Two-electron density-matrix bounds for triplet AlP at 4.4 Å, (8e, 8o)

The bond is stretched from 2.21 to 4.4 Å. H is the Coulomb Hamiltonian of 8 electrons in the 8 natural orbitals of a ³A₂ CASSCF/cc-pVDZ solution, with 10 inner orbitals (6 a₁, 2 b₁, 2 b₂) kept full. This finite model is defined by its integrals in double precision, and its lower bounds say nothing about the continuum.

Orbitals (C2v labels; main atomic weights):
1 (a₁): P 3sσ
2 (a₁): Al 3sσ
3 (a₁): σ; P 3p 56%, Al 3p 44%
4 (b₁), 5 (b₂): P 3pπ
6 (a₁): σ*; Al 3p 55%, P 3p 44%
7 (b₁), 8 (b₂): Al 3pπ

The determinant Φ with occupations |22211000⟩ and unpaired spins up lies at −582.4986 hartree. E is H's lowest triplet eigenvalue, in millihartree (mEh) from there, and −E will be called the correlation energy. How closely does each positivity condition bound E, and what does it forbid?

Energy bounds are rounded outwards (lower ones down, upper ones up). The gaps and percentages that follow come from the printed numbers, and are rounded down where marked ≥.

⟨H⟩ is linear in the one- and two-electron density matrices (the moments), so its minimum under conditions that every state obeys is a lower bound, here certified in interval arithmetic. The minimizing moments are called the optimum. With annihilators a, occupations n = a†a and their total N, ⟨B†B⟩ ≥ 0 for any linear combination B of monomials aa (D), a†a† (Q) or a†a (G). For aaa (T1) or a†aa (T2), the three-electron terms cancel in ⟨B†B + BB†⟩ ≥ 0. With S_z = S = 1, the sum rules are ⟨X(N↑ − 5)⟩ = ⟨X(N↓ − 3)⟩ = ⟨XS₊⟩ = 0 for X = 1 or a†a. They fix 10 ↑↑, 15 ↑↓ and 3 ↓↓ electron pairs, and 3, 15 and 10 hole pairs. The 876 distinct moments fill blocks of these sizes.
operators | A₁ | A₂ | B₁ | B₂
D, Q, ΔS_z = 0 | 24 | 8 | 16 | 16
D, Q, ΔS_z = ±1 | 8 | 4 | 8 | 8
G, ΔS_z = 0 | 48 | 16 | 32 | 32
G, ΔS_z = ±1 | 24 | 8 | 16 | 16
T1, ΔS_z = ±1/2 | 64 | 48 | 56 | 56
T1, ΔS_z = ±3/2 | 12 | 16 | 14 | 14
T2, ΔS_z = ±1/2 | 224 | 144 | 184 | 184
T2, ΔS_z = ±3/2 | 64 | 48 | 56 | 56

H couples Φ by V = 47 mEh to a function with occupations |22111100⟩ that lies Δ = 121 above it, so those two alone reach about Δ/2 − √(V² + Δ²/4) = −16. Full CI (584 ³A₂ functions) gives a state Ψ with the leading weights |22211000⟩ 0.527, |22111100⟩ 0.238, |22011200⟩ 0.188, |20211020⟩ 0.011, |20211002⟩ 0.011, |20111120⟩ 0.0052 and occupations 2.000, 1.911, 1.353, 1.000, 1.000, 0.644, 0.046, 0.046. With such a weight, Φ may lie well above the Hartree–Fock determinant, which would make relative gaps look smaller. Ψ proves E ≤ −107.9363 and is numerically exact, so a lower bound's gap to that is its own slack. Among cheaper upper bounds, CISD (91 functions) gives −96.1, CISDT (280 functions) gives −102.1 and CISDTQ (496 functions) gives −107.9357, with excitations counted by orbital occupations.

In the ladder, Pauli caps each spin orbital at one electron. An eigenvalue is the least value of a condition's mean square over B with coefficients of norm 1, and the last column has those below −10⁻⁵ of the next two conditions, at each optimum.
conditions | E ≥ | gap | gap over −E | seconds | eigenvalues
D | −3827 | 3719.0637 | 3446% | 0.5 | Q −3.0, G −13
D+Pauli | −2574 | 2466.0637 | 2285% | 0.8 | Q −1.0, G −5.3
DQ | −1257 | 1149.0637 | 1065% | 0.6 | G −2.2, T1 −0.38
DG | −127.69 | 19.7537 | 18% | 1.2 | Q −0.064, T1 −0.070
DQG | −112.31 | 4.3737 | 4.1% | 1.3 | T1 −0.018, T2 −0.040
DQG+T1 | −110.20 | 2.2637 | 2.1% | 2.8 | T2 −0.015
DQG+T2 | −107.9583 | 0.0220 | 0.020% | 17 | T1 −0.00005
DQG+T1+T2 | −107.9558 | 0.0195 | 0.018% | 19 | –

D alone lets orbital 1 [P 3sσ] hold 3.95 electrons, and Pauli closes 34% of the D gap.

The D+Pauli optimum violates Q, for example on orbital 2 [Al 3sσ]. For B = a†₂↑a†₂↓, B†B = (1−n₂↑)(1−n₂↓) = 1 − n₂↑ − n₂↓ + n₂↑n₂↓ has the mean 0.042 in Ψ, but −0.992 in that optimum. In all, Q closes 53% of the D+Pauli gap. Imposing this inequality alone gives E ≥ −2338, or 18% of the gain from Q.

The DQ optimum violates G, for example on orbitals 4 [P 3pπ] and 7 [Al 3pπ]. For B = a†₇↑a₄↓, B†B = n₄↓(1−n₇↑) = n₄↓ − n₄↓n₇↑ has the mean 0.061 in Ψ, but −1.500 in that optimum. In all, G closes 99.6% of the DQ gap. Imposing this inequality alone gives E ≥ −1249, or 0.7% of the gain from G. All of G on these 2 orbitals gives E ≥ −1231, or 2.3% of that gain.

The DG optimum violates Q, for example on orbitals 1 [P 3sσ] and 4 [P 3pπ]. Take B₁ = a†₁↑a†₁↓ and B₂ = a†₄↑a†₄↓.
rounded mean of | Ψ | DG
B₁†B₁ = (1−n₁↑)(1−n₁↓) = 1 − n₁↑ − n₁↓ + n₁↑n₁↓ | 0.000 | 0.009
B₂†B₂ = (1−n₄↑)(1−n₄↓) = 1 − n₄↑ − n₄↓ + n₄↑n₄↓ | 0.000 | −0.005
B₁†B₂ = a₁↓a₁↑a†₄↑a†₄↓ = a†₄↑a†₄↓a₁↓a₁↑ | 0.000 | −0.018
The last column's −0.005 for B₂ is already impossible, and the cross term makes it worse. For B = B₁ + B₂, ⟨B†B⟩ = 0.009 − 0.005 − 2×0.018 = −0.032, against 0.000 in Ψ. In all, Q closes 78% of the DG gap. Imposing this 2×2 block alone gives E ≥ −127.01, or 4.4% of the gain from Q. All of Q on these 2 orbitals gives E ≥ −127.01, or 4.4% of that gain.

The DQG optimum violates T1, for example on orbitals 2 [Al 3sσ], 3 [σ] and 6 [σ*]. Take B₁ = a₆↓a₆↑a₂↓ and B₂ = a₆↑a₃↓a₂↓ (braces are anticommutators).
rounded mean of | Ψ | DQG
{B₁†, B₁} = n₂↓n₆↑n₆↓ + (1−n₂↓)(1−n₆↑)(1−n₆↓) = 1 − n₂↓ − n₆↑ − n₆↓ + n₂↓n₆↑ + n₂↓n₆↓ + n₆↑n₆↓ | 0.212 | 0.192
{B₂†, B₂} = n₂↓n₃↓n₆↑ + (1−n₂↓)(1−n₃↓)(1−n₆↑) | 0.061 | 0.047
{B₁†, B₂} = −[n₂↓n₆↑ − (1−n₂↓)(1−n₆↑)]a†₆↓a₃↓ = (1 − n₂↓ − n₆↑)a†₆↓a₃↓ | 0.097 | 0.107
In the last column the cross term's size exceeds the Cauchy–Schwarz limit √(0.192×0.047) = 0.095. For B = B₁ − 2B₂, ⟨B†B + BB†⟩ = 0.192 + 4×0.047 − 4×0.107 = −0.048, against 0.068 in Ψ. In all, T1 closes 48% of the DQG gap. Imposing this 2×2 block alone gives E ≥ −112.29, or 0.9% of the gain from T1. All of T1 on these 3 orbitals gives E ≥ −112.17, or 6.6% of that gain.

The DQG optimum violates T2, for example on orbitals 2 [Al 3sσ], 3 [σ] and 6 [σ*]. Take B₁ = n₂↑a₆↑, B₂ = n₂↓a₆↑ and B₃ = a†₂↓a₃↓a₂↑.
rounded mean of | Ψ | DQG
{B₁†, B₁} = n₂↑n₆↑ + n₂↑(1−n₆↑) = n₂↑ | 0.955 | 0.942
{B₂†, B₂} = n₂↓n₆↑ + n₂↓(1−n₆↑) | 0.957 | 0.940
{B₃†, B₃} = n₂↑(1−n₂↓)n₃↓ + (1−n₂↑)n₂↓(1−n₃↓) | 0.004 | −0.006
{B₁†, B₂} = n₂↑n₂↓n₆↑ + n₂↑n₂↓(1−n₆↑) = n₂↑n₂↓ | 0.953 | 0.938
{B₁†, B₃} = −a†₂↓a₃↓a₂↑a†₂↑a†₆↑a₂↑ = a†₂↓a†₆↑a₃↓a₂↑ | −0.001 | −0.014
{B₂†, B₃} = −a†₂↓a†₆↑a₂↓a†₂↓a₃↓a₂↑ = −a†₂↓a†₆↑a₃↓a₂↑ | 0.001 | 0.014
The last column's −0.006 for B₃ is already impossible, and the cross terms make it worse. For B = B₁ − B₂ + B₃, ⟨B†B + BB†⟩ = 0.942 + 0.940 − 0.006 − 2×0.938 − 2×0.014 − 2×0.014 = −0.056, against 0.006 in Ψ. In all, T2 closes 99.5% of the DQG gap. Imposing this 3×3 block alone gives E ≥ −111.40, or 21% of the gain from T2. All of T2 on these 3 orbitals gives E ≥ −110.26, or 47% of that gain.

The DQG+T1 optimum violates T2, for example on orbitals 2 [Al 3sσ], 3 [σ] and 6 [σ*]. Take B₁ = n₂↓a₃↓, B₂ = n₂↑a₃↓ and B₃ = a†₂↑a₆↑a₂↓.
rounded mean of | Ψ | DQG+T1
{B₁†, B₁} = n₂↓n₃↓ + n₂↓(1−n₃↓) = n₂↓ | 0.957 | 0.950
{B₂†, B₂} = n₂↑n₃↓ + n₂↑(1−n₃↓) | 0.955 | 0.949
{B₃†, B₃} = (1−n₂↑)n₂↓n₆↑ + n₂↑(1−n₂↓)(1−n₆↑) | 0.002 | −0.001
{B₁†, B₂} = n₂↑n₂↓n₃↓ + n₂↑n₂↓(1−n₃↓) = n₂↑n₂↓ | 0.953 | 0.947
{B₁†, B₃} = −a†₂↑a₆↑a₂↓a†₂↓a†₃↓a₂↓ = a†₂↑a†₃↓a₆↑a₂↓ | −0.001 | −0.006
{B₂†, B₃} = −a†₂↑a†₃↓a₂↑a†₂↑a₆↑a₂↓ = −a†₂↑a†₃↓a₆↑a₂↓ | 0.001 | 0.006
The last column's −0.001 for B₃ is already impossible, and the cross terms make it worse. For B = B₁ − B₂ + B₃, ⟨B†B + BB†⟩ = 0.950 + 0.949 − 0.001 − 2×0.947 − 2×0.006 − 2×0.006 = −0.020, against 0.004 in Ψ. In all, T2 closes 99.1% of the DQG+T1 gap. Imposing this 3×3 block alone gives E ≥ −109.921, or 12% of the gain from T2. All of T2 on these 3 orbitals gives E ≥ −109.446, or 34% of that gain.

The optima's moments, here and above, are uncertified. In this selection, n with no arrow counts both spins, and S is an orbital's spin.
rounded mean of | Ψ | DQG+T1+T2 | DQG+T1 | DQG | DQ
n₁ | 2.000 | 2.000 | 1.999 | 1.999 | 1.000
n₂ | 1.911 | 1.911 | 1.898 | 1.881 | 1.000
n₃ | 1.353 | 1.353 | 1.347 | 1.347 | 1.000
n₄, n₅ | 1.000 | 1.000 | 1.004 | 1.004 | 1.000
n₆ | 0.644 | 0.644 | 0.629 | 0.624 | 1.000
n₇, n₈ | 0.046 | 0.046 | 0.059 | 0.070 | 1.000
a†₆↑a†₆↓a₃↓a₃↑ | −0.329 | −0.328 | −0.319 | −0.320 | −0.981
a†₇↑a†₇↓a₂↓a₂↑ | −0.141 | −0.141 | −0.151 | −0.160 | 0.000
a†₈↑a†₈↓a₇↓a₇↑ | 0.023 | 0.023 | 0.026 | 0.030 | 0.000
S₄·S₅ | 0.250 | 0.250 | 0.247 | 0.248 | 0.063
S₄·S₆ | −0.063 | −0.063 | −0.059 | −0.055 | 0.063

So −107.9558 ≤ E ≤ −107.9363. CISD provably holds at least 96.1/112.31 ≥ 85.5% of the correlation energy by DQG, and 96.1/107.9558 ≥ 89.0% by DQG+T1+T2.